Casimir bounds for a Heisenberg magnet on an infinite decorated chain of three sites per cell

Site i has spin sᵢ and spin vector Sᵢ (ħ = 1). H is the sum of h over all shifts of the site numbers by multiples of 3. Enclose the ground-state energy per cell, e₀, for
  (a) h = 4S₁·S₂ + S₁·S₃ + 2S₁·S₄ + 2S₂·S₅ + S₂·S₆, with all spins 1
  (b) h = S₁·S₂ + S₁·S₃ + S₁·S₄ + S₂·S₅ + S₂·S₆, with all spins 1
  (c) h = S₁·S₂ + S₁·S₃ + S₁·S₄ + S₂·S₅ + S₂·S₆, with spin 1/2 on sites 1 and 2; 3/2 on site 3
  (d) h = 2S₁·S₂ + S₁·S₃ + 2S₁·S₄ + 2S₂·S₅ + 2S₂·S₆, with all spins 1

Bounds are rounded outwards (lower ones down, upper ones up). Percentages come from the rounded numbers as printed.

(a) Giving each term its own lowest eigenvalue, e₀ ≥ −20. Larger blocks can do better, and the addition of angular momenta solves some of them. Translates of a term count as the same term.

If the spins of two groups of sites add up to p ≥ q, the scalar product of their spin vectors is at least −q(p + 1). Allowing stars (a site with some of its neighbours), write h as the sum of the left sides in
  2S₁·S₂ ≥ −2·1·2 = −4
  S₄·(S₁ + S₅ + S₆ + S₇) ≥ −1·5 = −5
  S₅·(S₂ + S₄ + S₈ + S₉) ≥ −5
The shared terms add up: 2 + 1 + 1 = 4 for S₁·S₂; 1·2 = 2 for S₁·S₄, S₂·S₅. So e₀ ≥ −14. Allowing bipartite blocks (two groups with every bond between them) gains nothing.

For an upper bound, take the state, repeated every six sites, with
  S₄ + S₈ + S₉ (spin 3) and S₅ + S₇ (spin 2) coupled to spin 1 up, with scalar product −8 and ⟨S₄ᶻ⟩ = ⟨S₈ᶻ⟩ = ⟨S₉ᶻ⟩ = 2/3, ⟨S₅ᶻ⟩ = ⟨S₇ᶻ⟩ = −1/2
  S₆ᶻ = −1
In a group of sites at its largest spin p, Sᵢ acts as sᵢ/p times the group's spin, and an inner bond gives sᵢsⱼ. The moments follow from a rule: if spins p and q are coupled to total spin S with Sᶻ = S, the first has the mean z component [S(S+1) + p(p+1) − q(q+1)]/(2S + 2). A bond between separate factors of the state gives ⟨Sᵢᶻ⟩⟨Sⱼᶻ⟩. Two cells give e₀ ≤ [4·(−4/3) − 4/3 + 2·(−1/2)·(2/3) + 2·(2/3)·(−1/2) + (2/3)·(−1) + 4·(−4/3) + (2/3)·(−1) + 2·(−4/3) + 2·(−4/3) − 4/3]/2 = −32/3 ≤ −10.6666.

Hence −14 ≤ e₀ ≤ −10.6666, a gap of 31% of the trial energy's depth below the spectrum's mean (at 0). A ring of 9 sites gives −10.759 (uncertified).

(b) Term by term, e₀ ≥ −10.

Allowing stars, write h as the sum of the left sides in
  (1/2)S₄·(S₁ + S₅ + S₆ + S₇) ≥ −(1/2)·1·5 = −5/2
  (1/2)S₅·(S₂ + S₄ + S₈ + S₉) ≥ −5/2
  (1/2)S₆·(S₂ + S₄) ≥ −(1/2)·1·3 = −3/2
Here (1/2)·2 = 1 for S₁·S₄, S₂·S₅; 1/2 + 1/2 = 1 for S₁·S₂, S₁·S₃, S₂·S₆. So e₀ ≥ −13/2 = −6.5. Allowing bipartite blocks gains nothing.

For an upper bound, take the state, repeated every six sites, with
  S₁ᶻ = S₅ᶻ = S₆ᶻ = 1, S₂ᶻ = S₃ᶻ = S₄ᶻ = −1
Two cells give e₀ ≤ [−1 − 1 − 1 − 1 − 1 − 1 − 1 − 1 − 1 − 1]/2 = −5.

Hence −6.5 ≤ e₀ ≤ −5, a gap of 30% of the trial energy's depth below the spectrum's mean (at 0). A ring of 9 sites gives −5.225.

(c) Term by term, e₀ ≥ −19/4.

Allowing stars, write h as the sum of the left sides in
  (1/2)S₄·(S₁ + S₅ + S₆ + S₇) ≥ −(1/2)·(1/2)·4 = −1
  (1/2)S₅·(S₂ + S₄ + S₈ + S₉) ≥ −1
  (1/2)S₆·(S₂ + S₄) ≥ −(1/2)·1·(5/2) = −5/4
Here (1/2)·2 = 1 for S₁·S₄, S₂·S₅; 1/2 + 1/2 = 1 for S₁·S₂, S₁·S₃, S₂·S₆. So e₀ ≥ −13/4 = −3.25. Allowing bipartite blocks gains nothing.

For an upper bound, take the state, repeated every six sites, with
  S₆ and S₂ + S₄ (spin 1) coupled to spin 1/2 down, with scalar product −5/2 and ⟨S₂ᶻ⟩ = ⟨S₄ᶻ⟩ = 1/6, ⟨S₆ᶻ⟩ = −5/6
  S₉ and S₅ + S₇ (spin 1) coupled to spin 1/2 up, with scalar product −5/2 and ⟨S₅ᶻ⟩ = ⟨S₇ᶻ⟩ = −1/6, ⟨S₉ᶻ⟩ = 5/6
Two cells give e₀ ≤ [(−1/6)·(1/6) − 5/4 + (−1/6)·(1/6) + (1/6)·(−1/6) − 5/4 + (1/6)·(−1/6) − 5/4 + (1/6)·(−1/6) + (−1/6)·(1/6) − 5/4]/2 = −31/12 ≤ −2.5833.

Hence −3.25 ≤ e₀ ≤ −2.5833, a gap of 26% of the trial energy's depth below the spectrum's mean (at 0). A ring of 9 sites gives −2.799.

(d) Term by term, e₀ ≥ −18.

Allowing stars, write h as the sum of the left sides in
  S₂·S₆ ≥ −1·2 = −2
  S₄·(S₁ + S₅ + S₆ + S₇) ≥ −1·5 = −5
  S₅·(S₂ + S₄ + S₈ + S₉) ≥ −5
Here 1 + 1 = 2 for S₂·S₆, S₁·S₂; 1·2 = 2 for S₁·S₄, S₂·S₅. So e₀ ≥ −12. Allowing bipartite blocks gains nothing.

For an upper bound, take the state, repeated every six sites, with
  S₈ and S₅ + S₇ + S₁₂ (spin 3) coupled to spin 2 down, with scalar product −4 and ⟨S₅ᶻ⟩ = ⟨S₇ᶻ⟩ = ⟨S₁₂ᶻ⟩ = −8/9, ⟨S₈ᶻ⟩ = 2/3
  S₃ᶻ = S₄ᶻ = 1
Two cells give e₀ ≤ [2·(−4/3) − 8/9 + 2·(−8/9) + 2·(2/3)·(−8/9) + 2·(−4/3) + 2·(−8/9) − 8/9 + 2·(−8/9) + 2·(−4/3) + 2·(−8/9)]/2 = −244/27 ≤ −9.0370.

Hence −12 ≤ e₀ ≤ −9.0370, a gap of 33% of the trial energy's depth below the spectrum's mean (at 0). A ring of 9 sites gives −9.168.